Two-sided bounds on the ionization energies of dichlorosilane

Dichlorosilane, Cl₂H₂Si, has the SMILES Cl[SiH2]Cl, whose order numbers its heavy atoms. The conformer taken has these (x, y, z) in Å and their images under x → −x and y → −y: Cl1 (0, −1.66, 1.02), Si2 (0, 0, −0.15), H on Si2 (−1.24, 0, −0.95). Ĥ is the Coulomb Hamiltonian of 8 electrons (42 more are frozen) in 8 orbitals: 11a₁² 2a₂² 8b₂² 4b₁² of Hartree–Fock (RHF) in cc-pVDZ, and the span of their 4 most occupied MP2 natural virtuals. Its rounded integrals define a finite-basis problem, not the continuum one. Energies are in eV, with totals counted from E(RHF) = −1209.200 Eh. The Fock levels are 11a₁ −13.12, 2a₂ −13.12, 8b₂ −12.66, 4b₁ −12.34, 12a₁ 25.92, 5b₁ 25.95, 3a₂ 26.01 and 9b₂ 26.04. Percentages are uncertified weights of vectors in excitations i → a of the RHF determinant (only the largest are listed).

ψ is the lowest of 468 ¹A₁ states (in C₂v). Bound the vertical ionization energies I₁ ≤ I₂ ≤ …, counted within each symmetry, to ²B₁, ²B₂ and ²A₂ states of Cl₂H₂Si⁺ in the same orbitals, with trial spaces of up to n + 1 holes and n particles (1h, 2h1p, …) and sharp floors under higher levels. Bounds are rounded outwards. Widths are taken from the printed bounds; other table entries, intermediate steps and diagnostics use unrounded values.

As exceptions, the intervals for I + ε and comparisons between bounds come from the printed numbers. In the tables, the Ritz value θ₁ is an upper bound, and so is rounded up.

A converged Temple bound fixes ψ's energy at −0.9064. Counted from there, Ritz values θ_j are upper bounds on I_j. Let W be the Gram matrix of their residuals, with W₁₁ = σ₁². Let β_m be level m + 1, rounded down after an untimed diagonalization and proved by a Cholesky factorization, so that I_(m+1) ≥ β_m. If θ_m < β_m, the eigenvalues of the m×m matrix θ_j δ_jk − W_jk/√((β_m − θ_j)(β_m − θ_k)) are lower bounds on I₁ to I_m (Lehmann; Temple for m = 1).

²B₁ has 588 states, beginning with 99% 4b₁ hole, 24% 8b₂ 4b₁ → 9b₂, 18% 8b₂² → 5b₁ and 28% 8b₂ 4b₁ → 9b₂, and β₁ = 38.52, β₂ = 39.51 and β₃ = 39.80. The bare 4b₁ hole has θ = 12.337 + 0.906, and 0.33% of its variance is from 2h1p terms; its largest part is 11% 2a₂ 8b₂ 4b₁ → 3a₂ 9b₂. At 4h3p, θ₁ = 12.512, θ₂ = 38.526, W₁₁ = 0.6886, W₂₂ = 0.1963 and |W₁₂| = 0.01253. Temple gives I₁ ≥ 12.512 − 0.6886/(38.52 − 12.512) ≈ 12.48. For m = 2 the diagonal is 12.512 − 0.6886/26.998 = 12.49 and 38.526 − 0.1963/0.984 = 38.33, and the coupling 0.01253/√(26.998×0.984) = 0.00243, so I₁ ≥ 12.48 and I₂ ≥ 38.32.
space | size | ms | θ₁ | σ₁ | I₁ ≥ (m = 1) | I₁ ≥ (m = 2) | I₁ ≥ (m = 3) | I₂ without β₁
1h | 1 | 0.4 | 13.25 | 6.90 | 11.35 | – | – | –
2h1p | 17 | 0.7 | 13.24 | 6.89 | 11.36 | −14.47 | – | [11.43, 38.97]
3h2p | 103 | 1 | 12.512 | 0.836 | 12.485 | −13.783 | – | [12.48, 38.97]
4h3p | 294 | 4 | 12.512 | 0.830 | 12.485 | 12.486 | 12.486 | [38.37, 38.53]
5h4p | 485 | 10 | 12.5064 | 0.0458 | 12.5062 | 12.5062 | 12.5062 | [38.37, 38.53]
At 3h2p, m = 2 is 970 times looser than Temple.

²B₂ has 588 states, beginning with 99% 8b₂ hole, 24% 8b₂ 4b₁ → 5b₁, 20% 2a₂ 4b₁ → 12a₁ and 30% 8b₂ 4b₁ → 5b₁, and β₁ = 38.52, β₂ = 39.49 and β₃ = 39.82. The bare 8b₂ hole has θ = 12.659 + 0.906, and 0.66% of its variance is from 2h1p terms; its largest part is 9.1% 11a₁ 2a₂ 8b₂ → 12a₁ 3a₂. At 2h1p, Temple gives I₁ ≥ 13.558 − 6.574²/(38.52 − 13.558) ≈ 11.82.
space | size | ms | θ₁ | σ₁ | I₁ ≥ (m = 1) | I₁ ≥ (m = 2) | I₁ ≥ (m = 3)
1h | 1 | 0.4 | 13.57 | 6.60 | 11.82 | – | –
2h1p | 17 | 0.7 | 13.56 | 6.57 | 11.82 | −16.41 | –
3h2p | 103 | 1 | 12.880 | 0.777 | 12.855 | −15.735 | –
4h3p | 294 | 4 | 12.880 | 0.769 | 12.856 | 12.856 | 12.857
5h4p | 485 | 10 | 12.8743 | 0.0400 | 12.8742 | 12.8742 | 12.8742
At 3h2p, m = 2 is 1100 times looser than Temple.

²A₂ has 588 states, beginning with 99% 2a₂ hole, 25% 8b₂ 4b₁ → 12a₁, 19% 11a₁ 8b₂ → 5b₁ and 30% 8b₂ 4b₁ → 12a₁, and β₁ = 38.51, β₂ = 39.52 and β₃ = 39.79. The bare 2a₂ hole has θ = 13.122 + 0.906, and 0.78% of its variance is from 2h1p terms; its largest part is 8.6% 11a₁ 2a₂ 8b₂ → 5b₁ 3a₂. At 2h1p, Temple gives I₁ ≥ 14.020 − 6.394²/(38.51 − 14.020) ≈ 12.35.
space | size | ms | θ₁ | σ₁ | I₁ ≥ (m = 1) | I₁ ≥ (m = 2) | I₁ ≥ (m = 3)
1h | 1 | 0.4 | 14.03 | 6.42 | 12.34 | – | –
2h1p | 17 | 0.8 | 14.02 | 6.39 | 12.35 | −12.95 | –
3h2p | 103 | 1 | 13.377 | 0.742 | 13.354 | −12.325 | –
4h3p | 294 | 4 | 13.377 | 0.733 | 13.355 | 13.356 | 13.356
5h4p | 485 | 10 | 13.3724 | 0.0377 | 13.3723 | 13.3723 | 13.3723
At 3h2p, m = 2 is 1100 times looser than Temple.

The best bounds, including those from β, compare with Koopmans' theorem (ε is the Fock level, as rounded) as follows, for the distinct tabulated levels enclosed to within 2 eV:
state | largest part | I | width/I | Koopmans' −ε | I + ε
1 ²B₁ | 99% 4b₁ hole | [12.5062, 12.5064] | 0.0016% | 12.34 | [0.1662, 0.1664]
1 ²B₂ | 99% 8b₂ hole | [12.8742, 12.8743] | 0.00078% | 12.66 | [0.2142, 0.2143]
1 ²A₂ | 99% 2a₂ hole | [13.3723, 13.3724] | 0.00075% | 13.12 | [0.2523, 0.2524]
2 ²B₁ | 24% 8b₂ 4b₁ → 9b₂ | [38.52, 38.53] | 0.026% | – | –